Closed-form bounds for an acyclic C₁₄H₁₆ non-Kekulé diradical in the Hubbard model

The molecule is C₁₄H₁₆, with the SMILES [CH2]C([CH2])=CC=CC=CC=C(C=C)C=C. Its 14 carbons, numbered in that order, have one π orbital each, and the 13 bonds are 1–2–3, 4–5–…–12, 13–14, 2–4 and 10–13. The Hamiltonian is H = −t Σ hᵢⱼ + U Σ nᵢ↑nᵢ↓, where hᵢⱼ = Σσ (c†ᵢσ cⱼσ + h.c.) hops along a bond. Here t = 1 and U = 6, so energies are in units of t.

We bracket E₀, the lowest energy of this finite lattice model with 14 π electrons, from the bond graph and its spectrum. Working figures are rounded, while bounds come from interval arithmetic.

Bounds are rounded outwards (lower ones down, upper ones up), and working figures to the nearest. Gaps and percentages come from the printed bounds, and a percentage after “at least” is rounded down.

The graph is bipartite, with the eight atoms 1, 3, 4, 6, 8, 10, 12 and 14 on one sublattice and six on the other, so by Lieb's theorem the ground state has spin 1. Its adjacency matrix A has two zero eigenvalues, and the others are ±x, where y = x² solves y⁶ − 13y⁵ + 64y⁴ − 149y³ + 168y² − 84y + 13 = 0. So x = 2.06082, 1.93185, 1.59842, 1.09456, 1 and 0.51764. Dropping the repulsion gives E₀ ≥ −2Σx ≥ −16.407.

Langer and Mattis's bound splits H − 21 by spin, into two copies of Tσ + 1.5Σsᵢ(nᵢσ − ½), where Tσ is one spin's hopping and sᵢ = 2nᵢ,−σ − 1 = ±1 is conserved. With s the diagonal matrix of those signs, each is at least −½tr√(A² + 2.25 − 1.5(As + sA)). Changing sign on one sublattice reverses only the last term, so by concavity it can be dropped:
E₀ ≥ 21 − tr√(A² + 2.25) ≈ 21 − 2(2.5489 + 2.4458 + 2.1920 + 1.8569 + 1.8028 + 1.5868) − 2×1.5 = −6.8664, and the certified bound is E₀ ≥ −6.867.

Counting closed walks avoids the eigenvalues. From tr A² = 26, Jensen's inequality gives E₀ ≥ 21 − 14√(13/7 + 2.25) ≥ −7.373. The graph has 13 bonds, 14 two-bond paths, 13 three-bond paths and two three-armed stars, so tr A⁴ = 2×13 + 4×14 = 82 and tr A⁶ = 2×13 + 12×14 + 6×13 + 12×2 = 296. The Gauss rule with these moments of y = x² has nodes at the roots of 118y² − 503y + 243, 0.5555 and 3.7072, with weights 8.2181 and 5.7819. It can only overestimate √(y + 2.25), whose fourth derivative is negative, so E₀ ≥ −6.878, which recovers 98% of the 0.506 that Jensen lost.

For upper bounds, let the two spins fill the negative levels of −A with opposite staggered potentials ±Δ. At Δ = 2.7, with ω = √(x² + Δ²), each eigenvalue ±x contributes −x²/ω to the hopping energy and Δ/ω to the total staggered moment.

x | eigenvalues | ω | x²/ω | Δ/ω
2.06082 | 2 | 3.3966 | 1.2504 | 0.7949
1.93185 | 2 | 3.3199 | 1.1241 | 0.8133
1.59842 | 2 | 3.1377 | 0.8143 | 0.8605
1.09456 | 2 | 2.9134 | 0.4112 | 0.9268
1.00000 | 2 | 2.8792 | 0.3473 | 0.9378
0.51764 | 2 | 2.7492 | 0.0975 | 0.9821
0.00000 | 2 | 2.7000 | 0.0000 | 1.0000

The hopping energy is −8.0896, and the moment per atom is m = 0.90220. Each atom's double occupancy is (1 − mᵢ²)/4, and uneven moments only lower the total, so this spin-density wave's repulsion is at most 21(1 − m²) ≈ 3.9067, and E₀ ≤ −4.182. A self-consistent unrestricted determinant reaches −4.203, with |n↑ − n↓| = 0.95 (1, 3), 0.94 (12, 14), 0.89 (4, 5, 6, 7, 8, 9, 11, 13) and 0.84 (2, 10) on the atoms in brackets.

A product of singlets puts the two-electron ground state on 2–4, 5–6, 7–8, 9–10, 11–12 and 13–14 (3 − √13 = −0.6056 each), and leaves one electron on each of atoms 1 and 3. The other seven bonds average to zero, so E₀ ≤ −3.633.

With the unrestricted determinant, −6.867 ≤ E₀ ≤ −4.203, a gap of 63% of that state's binding energy from separate atoms. A matrix-product state of bond dimension 200 reaches −5.459, so at least 47% of that gap is on the upper side. The ground state is also a trial state at any other U′, with energy E₀ + (U′ − 6)D, where D = Σ⟨nᵢ↑nᵢ↓⟩. Langer and Mattis's bound is −10.039 at U′ = 3 and −3.621 at U′ = 13.5, so (−3.621 + 5.459)/7.5 ≤ D ≤ (−5.459 + 10.039)/3. The mean double occupancy D/14 therefore lies between 0.017 and 0.110.